Casimir bounds for Ni₁₁ as an 11-site fragment of the honeycomb lattice

All 11 sites are Ni²⁺ (s = 1). H = Σ J Sᵢ·Sⱼ over 11 bonds (model values, cm⁻¹):
J = 8 on 1–3, 3–4, 3–6, 4–7, 9–10
J = −8 on 5–6, 5–8, 6–9
J = 4 on 2–4, 7–10, 8–11
Bound E₀, the lowest of its 177,147 energies, by splitting H into solvable pieces.

Bounds are rounded outwards (lower ones down, upper ones up). Gaps, the slack and its shares come from the printed numbers.

If H is a sum of pieces, E₀ is at least the sum of their lowest eigenvalues. S(A) sums the spins on the sites A, so S(A)² = Σ s(s+1) + 2Σ Sᵢ·Sⱼ. Two such spins of sizes a and b, coupled to c (written a ⊗ b → c), have S(A)·S(B) = [c(c+1) − a(a+1) − b(b+1)]/2.

Minimizing each bond, E₀ ≥ −5×8×1×(1 + 1) − 3×4×1×(1 + 1) − 3×8×1×1 = −128. That would need S₃·S(1,4,6) = −3×2 = −6, below its minimum −4.

A star is a site with some of its neighbours. A linear program shares the couplings among stars:
  8 S₃·S(1,4,6) ≥ −8×1×(3 + 1) = −32
  4 S₄·S(2,7) ≥ −4×1×(2 + 1) = −12
  4 S₇·S(4,10) ≥ −4×1×(2 + 1) = −12
  −8 S₅·S₆ ≥ −8×1×1 = −8
  −8 S₅·S₈ ≥ −8×1×1 = −8
  −8 S₆·S₉ ≥ −8×1×1 = −8
  4 S₈·S₁₁ ≥ −4×1×(1 + 1) = −8
  8 S₉·S₁₀ ≥ −8×1×(1 + 1) = −16
Pairs in several pieces get their full J: 2×4 = 8 on 4–7. So E₀ ≥ −32 − 12 − 12 − 8 − 8 − 8 − 8 − 16 = −104.

Any state's mean energy bounds E₀ from above. A collinear state with 2, 3, 7, 10, 11 down frustrates 7–10 and gives −8×8 − 2×4 + 4 = −68. In a coupled state Sᵢ acts as gᵢS(A) (projection theorem), with g = 1 at first. Joining A to B adds the energy K times the product S(A)·S(B), where K = Σ J gᵢgⱼ over the bonds between them:
  Align S(2,3,7) to 3: g = 1/3.
  Align S(5,6,8) to 3: g = 1/3, inner bonds −2×8×1 = −16.
  S₉ with S₁₀, 1 ⊗ 1 → 0: product (0 − 2 − 2)/2 = −2, K = 8, energy −16.
  S(5,6,8) with S₁₁, 3 ⊗ 1 → 2: product (6 − 12 − 2)/2 = −4, K = 4×(1/3) = 4/3, energy −16/3; g scales by (12 − 4)/6 = 4/3 and −1/3.
  S₁ with S(5,6,8,11), 1 ⊗ 2 → 3: product (12 − 2 − 6)/2 = 2, K = 0, energy 0; g scales by (2 + 2)/12 = 1/3 and 2/3.
  S(2,3,7) with S₄, 3 ⊗ 1 → 2: product (6 − 12 − 2)/2 = −4, K = 4×(1/3) + 2×8×(1/3) = 20/3, energy −80/3; g scales by (12 − 4)/6 = 4/3 and −1/3.
  S(1,5,6,8,11) with S(2,3,4,7), 3 ⊗ 2 → 1: product (2 − 12 − 6)/2 = −8, K = 8×(1/3)×(4/9) + 8×(8/27)×(4/9) = 544/243, energy −4352/243.
So E₀ ≤ −2×16 − 16/3 − 80/3 − 4352/243 < −81.909, with S = 1 carried by S(1…8,11).

method | certified E₀ | relative gap to −89.186
11 bonds | ≥ −128.000 | 44%
+ 17 stars | ≥ −104.000 | 17%
+ mixtures of S(A)², S(B)², S(A)·S(B) on pairs, ≤ 6 connected sites, stars or bicliques (0.4 s) | ≥ −100.626 | 13%
SDP, ⟨O†O⟩ ≥ 0 for O linear in the spins (55 moments, <0.1 s) | ≥ −141.097 | 58%
SDP, O quadratic (1595 moments, 2 s) | ≥ −90.722 | 1.7%
collinear | ≤ −68.000 | 24%
coupled | ≤ −81.909 | 8.2%
matrix-product state (80 multiplets kept, S = 2, 0.8 s) | ≤ −89.186 | 0

Uncertified ⟨Sᵢ·Sⱼ⟩ in the matrix-product state (coupled state in brackets): −1.505 (−1.185) on 1–3, −1.281 (−1.333) on 2–4, −0.988 (−1.333) on 3–4, −1.155 (−1.053) on 3–6, −1.428 (−1.333) on 4–7, 0.934 (1.000) on 5–6, 0.942 (1.000) on 5–8, 0.743 (0.000) on 6–9, −0.761 (0.000) on 7–10, −1.642 (−1.333) on 8–11, −1.611 (−2.000) on 9–10. The last split's slack, −89.186 + 104 = 14.814, divides among its pieces by how far their means in that state (from unrounded correlations) exceed their minima:
piece | mean | minimum | share
4 S₇·S(4,10) | −8.75 | −12 | 22%
8 S₉·S₁₀ | −12.9 | −16 | 21%
8 S₃·S(1,4,6) | −29.2 | −32 | 19%
−8 S₆·S₉ | −5.94 | −8 | 14%
4 S₈·S₁₁ | −6.57 | −8 | 10%
4 S₄·S(2,7) | −10.84 | −12 | 8%
−8 S₅·S₆ | −7.47 | −8 | 4%
−8 S₅·S₈ | −7.54 | −8 | 3%
Rounding makes the shares total 101%.